Cutting a C₁₄H₁₄ hydrocarbon with one hexagon into fragments: lower bounds in the Hubbard model

The molecule is C₁₄H₁₄, with the SMILES C=CC=C1C=C(C=C)C(=C)C(C=C)=C1. Its 14 carbons, numbered in that order, have one π orbital each, and the 14 bonds are 1–2–…–8, 9–10, 11–12–13, 4–14, 6–9, 9–11 and 11–14. The Hamiltonian is H = −Σ tᵢⱼhᵢⱼ + U Σ nᵢ↑nᵢ↓, where hᵢⱼ = Σσ (c†ᵢσ cⱼσ + h.c.) hops along a bond. The hopping tᵢⱼ is 0.9 on 2–3, 4–5, 4–14, 6–7, 6–9, 9–11 and 11–12, and 1.1 on the other bonds, with U = 6.

We bound E₀, the lowest energy of this finite lattice model with 14 π electrons, using interacting pieces of at most six atoms.

Bounds are rounded outwards (lower ones down, upper ones up, after a tiny safety margin that can shift even round values). Gaps and percentages come from the printed numbers.

From above, the best determinant found, which breaks spin symmetry with |n↑ − n↓| up to 0.93, gives −4.566 and a matrix-product state of bond dimension 200 gives E₀ ≤ −6.201, with a hopping energy of −11.3. For a lower bound, put xᵢ = nᵢ − 1 and qᵢ = xᵢ²/2. Since Σxᵢ = 0, the on-site terms equal 6Σqᵢ. If H is cut into pieces, E₀ is at least the sum of their lowest eigenvalues, each taken over all electron numbers N and spins S (Anderson's bound).

Start with the bonds. Each term is shared equally among those of the 14 pieces that contain it. Like pieces share a row.

piece | how many | N, S | energy ≥
−1.1h₁₂ + 6q₁ + 3q₂ | 3 | 2, 0 | −0.89683
−0.9h₂₃ + 3(q₂ + q₃) | 1 | 2, 0 | −0.84308
−1.1h₃₄ + 3q₃ + 2q₄ | 3 | 2, 0 | −1.28032
−0.9h₄₅ + 2q₄ + 3q₅ | 4 | 2, 0 | −0.94147
−0.9h₆₉ + 2(q₆ + q₉) | 2 | 2, 0 | −1.05913
−1.1h₉,₁₀ + 2q₉ + 6q₁₀ | 1 | 2, 0 | −0.97322

So E₀ ≥ −3×0.89683 − 0.84308 − 3×1.28032 − 4×0.94147 − 2×1.05913 − 0.97322 = −14.23189. The pieces' ground states disagree: ⟨q₉⟩ is 0.082 in {9, 10} but 0.129 in {9, 11} (the symmetry-averaged trial state has 0.072). Moving a little of a term to the piece where it contributes the higher energy raises the sum.

The next table tunes the shares, then adds a free-electron piece that spans the whole graph (its minimum is −Σ|one-electron levels|), and then lets overlapping pieces trade terms Sᵢ·Sⱼ, xᵢxⱼ and longer hops that cancel in the sum. A piece that lies inside a larger one is dropped. A linking piece is a bond that those rings miss, with its neighbours if that makes at most six.

pieces | how many | atoms in each | equal | tuned | free piece | trades | gap/hopping energy | seconds
bonds | 14 | 2 | −14.232 | −14.001 | −12.138 | −12.138 | 53% | 1.9
stars (an atom and its neighbours) | 10 | 3–4 | −8.645 | −6.980 | −6.980 | −6.903 | 6.2% | 3.7
connected triples | 18 | 3 | −9.612 | −7.938 | −7.938 | −7.832 | 14% | 4.4
hexagons with linking pieces | 6 | 4–6 | −7.972 | −6.726 | −6.726 | −6.606 | 3.6% | 15
connected sets of four | 27 | 4 | −9.434 | −6.900 | −6.900 | −6.722 | 4.6% | 17
bonds with all their neighbours | 10 | 4–6 | −8.431 | −6.647 | −6.647 | −6.539 | 3.0% | 20

For the bonds with all their neighbours, the three steps remove 80%, 0% and 5% of the equal shares' gap.

Here is a whole certificate on the bonds with all their neighbours, with the shares from the column “tuned” rounded. Copies are images under the symmetry (5↔14, 6↔11, 7↔12, 8↔13). A piece's slack is its mean in the symmetry-averaged trial state less its bound.

piece | copies | N, S | energy ≥ | slack
−1.1h₁₂ − 0.9h₂₃ − 0.32h₃₄ + 6(q₁ + q₂) + 4.05q₃ − 0.27q₄ | 1 | 3, 1/2 or 5, 1/2 | −1.164 | 0.051
0.01(q₃ + q₄) | 1 | 2, 0 or 2, 1 | −0.001 | 0.002
−0.39h₃₄ − 0.61h₄₅ − 0.24h₄,₁₄ − 0.42h₅₆ + 0.97q₃ + 3.1q₄ + 4.42q₅ + 0.27q₆ − 0.04q₁₄ | 2 | 5, 1/2 | −0.784 | 0.105
−0.05h₄₅ − 0.12h₅₆ − 0.03h₆₇ − 0.04h₆₉ + 0.03q₄ + 0.74q₅ + 0.54q₆ + 0.02q₇ + 0.01q₉ | 2 | 5, 1/2 | −0.109 | 0.015
−0.37h₅₆ − 0.77h₆₇ − 0.23h₆₉ − 1.1h₇₈ + 0.68q₅ + 3.35q₆ + 5.95q₇ + 6q₈ − 0.02q₉ | 2 | 5, 1/2 | −1.200 | 0.046
−0.19h₅₆ − 0.1h₆₇ − 0.39h₆₉ − 0.55h₉,₁₀ − 0.24h₉,₁₁ + 0.2q₅ + 1.88q₆ + 0.03q₇ + 3.01q₉ + 3q₁₀ − 0.04q₁₁ | 2 | 5, 1/2 or 7, 1/2 | −0.654 | 0.036

So E₀ ≥ −1.164 − 0.001 − 2×0.784 − 2×0.109 − 2×1.200 − 2×0.654 = −6.659. The slacks of all copies add up to 0.457, which is this certificate's gap up to rounding, and 46% of that lies in the piece on {3, 4, 5, 6, 14} and its image. The best entry in the table of all the cuts gives −6.539 ≤ E₀ ≤ −6.201.